A particle in a convex pentagon

The vertices are A(0, 0), B(3, 0), C(3, 3), D(1, 3) and E(0, 1). Bound the lowest eigenvalue λ of the continuum −∇² with hard walls.

Bounds are rounded outwards (lower ones down, upper ones up), and mean energies are rounded up. Gaps and errors come from the printed bounds.

Each side has a linear function d that vanishes on it, and a point's distance from it is d/|∇d|.

side | function | length | value at (3/2, 3/2) | length/distance
AB | d₁ = y | 3 | 3/2 | 2
BC | d₂ = 3 − x | 3 | 3/2 | 2
CD | d₃ = 3 − y | 2 | 3/2 | 4/3
DE | d₄ = 2x + 1 − y | √5 | 5/2 | 2
EA | d₅ = x | 1 | 3/2 | 2/3

The area is S = 8, the perimeter P = 11.236, and the last column adds up to Q = 8.0000. As d₁ + 2d₂ + d₄ = 7, the inradius is R ≤ 7/(1 + 2 + √5) ≤ 1.337. With j = 2.4048255… the first zero of J₀, the classical inequalities for convex regions give:

name | inequality | bound
Hersch | λ ≥ (π/2R)² | 1.380
Makai | λ ≥ (πP/4S)² | 1.216
Faber–Krahn | λ ≥ πj²/S | 2.271
Pólya–Szegő | λ ≤ j²Q/2S | 2.892
Pólya | λ ≤ (πP/2S)² | 4.868

Next, |∇ψ|² = (∂yψ)² + (∂xψ)². The longest chords in these directions are 3×(0, 1) (between D and (1, 0)) and 3×(1, 0) (between E and (3, 1)). On a chord t×v, the squared derivative along v costs at least π²/t², so λ ≥ π²(1/9 + 1/9) ≥ 2.193.

Barta's bound is the infimum of −∇²φ/φ for a positive φ. With φ = d₁ d₂ d₃^0.8 d₄^0.5 d₅^0.5 that ratio is

0.16/d₃² + 1.25/d₄² + 0.25/d₅² + 1.6/(d₁d₃) + 1/(d₁d₄) + 2/(d₂d₄) + 1/(d₂d₅) − 0.8/(d₃d₄) − 1/(d₄d₅).

Exact Bernstein coefficients on 12 triangles show it to be at least 1.83. At (1.6, 1.4), where d = (1.4, 1.4, 1.6, 2.8, 1.6), it is 1.844. This bound is below Faber–Krahn's.

Crouzeix–Raviart elements prove λ₂ ≥ 5.60, so Temple's bound is mean − variance/(5.60 − mean). The trial states are d₁d₂d₃d₄d₅ times a polynomial. The mean energy and variance below belong to the polynomial that is best for Temple, and Rayleigh's upper bound has its own.

degree | terms | mean | variance | Temple | Rayleigh | gap/Rayleigh | time
0 | 1 | 2.9356 | 3.756 | 1.525 | 2.9356 | 48% | 6 ms
1 | 3 | 2.616 | 1.32 | 2.173 | 2.588 | 16% | 7 ms
2 | 6 | 2.707 | 1.16 | 2.306 | 2.535 | 9.0% | 9 ms
4 | 15 | 2.785 | 1.06 | 2.408 | 2.516 | 4.3% | 20 ms
6 | 28 | 2.837 | 1.064 | 2.451 | 2.511 | 2.4% | 30 ms
8 | 45 | 2.844 | 1.04 | 2.466 | 2.5094 | 1.7% | 40 ms

Lehmann–Goerisch with 426 quintic finite-element functions gives 2.508313 ≤ λ ≤ 2.508315. Measured from the latter, Temple's error at degree 8 is about 39 times Rayleigh's. At E, with 153.4°, ψ grows as r^1.17, but these polynomials as r².